Certified correlations of the spin-½ Ising comb with a field along z

Each cell n ∈ ℤ has spins aₙ and bₙ of length ½ (ħ = 1), and

H = Σₙ [−aˣₙaˣₙ₊₁ + 0.5 aˣₙbˣₙ − aᶻₙ − bᶻₙ].

Bound the mean of O = aᶻₙbᶻₙ, averaged over n, in every ground state, and then other correlations.

Bounds are rounded outwards (lower ones down, upper ones up). Widths come from the printed bounds.

The spectrum of O runs from −0.25 to 0.25. A matrix-product state of bond dimension χ = 16 has energy at most U = −1.04 per cell. A ground state of H is a trial state for H + tΣₙO, so if that operator's energy is at least L(t), then t⟨O⟩ ≥ L(t) − U.

For t = 0.5, that operator is the sum of the translates of

K = −0.6 aˣ₁aˣ₂ − 0.4 aˣ₂aˣ₃ + 0.35 aˣ₁bˣ₁ + 0.15 aˣ₂bˣ₂ − 0.55 aᶻ₁ − 0.45 aᶻ₂ − 0.75 bᶻ₁ − 0.25 bᶻ₂ + 0.65 aᶻ₁bᶻ₁ − 0.15 aᶻ₂bᶻ₂.

The sectors of K begin at −0.939 for even parity under Π(−1)^(s − m) and −0.939 for odd. So ⟨O⟩ ≥ (−0.939 + 1.04)/0.5 ≥ 0.202.

For t = −1, take

K = −0.55 aˣ₁aˣ₂ − 0.45 aˣ₂aˣ₃ + 0.4 aˣ₁bˣ₁ + 0.1 aˣ₂bˣ₂ − 0.55 aᶻ₁ − 0.45 aᶻ₂ − 1.1 bᶻ₁ + 0.1 bᶻ₂ + 0.65 aᶻ₁bᶻ₁ − 1.65 aᶻ₂bᶻ₂.

The sectors of K begin at −1.2825 for even parity and −1.2825 for odd. So ⟨O⟩ ≤ (−1.283 + 1.04)/(−1) ≤ 0.243.

Averaged over translations, any state's density matrix on the consecutive sites a₁, b₁, a₂, b₂, a₃, b₃, a₄, b₄ (written a₁…b₄) has equal marginals on its first and last six spins. Minimizing the energy over all such matrices, at round values of t picked with hindsight from the optimization below, gives:

t | L(t) | ⟨O⟩
−1 | −1.280 | ≤ 0.240
−0.5 | −1.160 | ≤ 0.240
−0.2 | −1.0888 | ≤ 0.244
0.2 | −0.9971 | ≥ 0.214
0.5 | −0.932 | ≥ 0.216
1 | −0.840 | ≥ 0.200

With t optimized for each side, and shown rounded, the interval closes as follows. Each row rests on separate certificates, which are not printed. Widths are fractions of the operator's spectral range.

best cluster tried of each length, by L(0) | L(0) | best t (lower, upper) | ⟨O⟩ | width | time
a₁b₁a₂ | −1.06801 | 0.97, −4.5 | 0.174 to 0.248 | 15% | 0.04 s
a₁…b₂ | −1.068 | 0.95, −4.6 | 0.175 to 0.248 | 15% | 0.04 s
a₁…a₃ | −1.0473 | 0.54, −1.3 | 0.203 to 0.243 | 8.0% | 0.05 s
a₁…b₃ | −1.0473 | 0.54, −1.2 | 0.203 to 0.243 | 8.0% | 0.08 s
a₁…a₄ | −1.0424 | 0.35, −0.60 | 0.217 to 0.240 | 4.6% | 0.2 s
a₁…b₄ | −1.0424 | 0.35, −0.60 | 0.217 to 0.240 | 4.6% | 2 s

Without any U, a₁…b₄ allows −0.25 to 0.25; with U = −1 (χ = 1), 0.161 to 0.25.

The same method bounds other means. The last two columns, from the density matrix that gives L(0) and from the trial state, are uncertified.

operator | spectral range | proved on a₁…b₄ | width | at L(0) | trial state
aˣₙaˣₙ₊₁ | 0.5 | 0.053 to 0.096 | 8.6% | 0.074 | 0.066
aˣₙbˣₙ | 0.5 | −0.052 to −0.015 | 7.4% | −0.034 | −0.033
aᶻₙ | 1 | 0.431 to 0.475 | 4.4% | 0.456 | 0.462
bᶻₙ | 1 | 0.488 to 0.499 | 1.1% | 0.495 | 0.495
aᶻₙbᶻₙ | 0.5 | 0.217 to 0.240 | 4.6% | 0.230 | 0.233
aʸₙbʸₙ | 0.5 | 0.011 to 0.046 | 7.0% | 0.028 | 0.029
bˣₙaˣₙ₊₁ | 0.5 | −0.033 to 0.004 | 7.4% | −0.015 | −0.013
bᶻₙaᶻₙ₊₁ | 0.5 | 0.213 to 0.237 | 4.8% | 0.226 | 0.229
bʸₙaʸₙ₊₁ | 0.5 | −0.013 to 0.021 | 6.8% | 0.004 | 0.003

The signs of ⟨bˣₙaˣₙ₊₁⟩ and ⟨bʸₙaʸₙ₊₁⟩ stay open.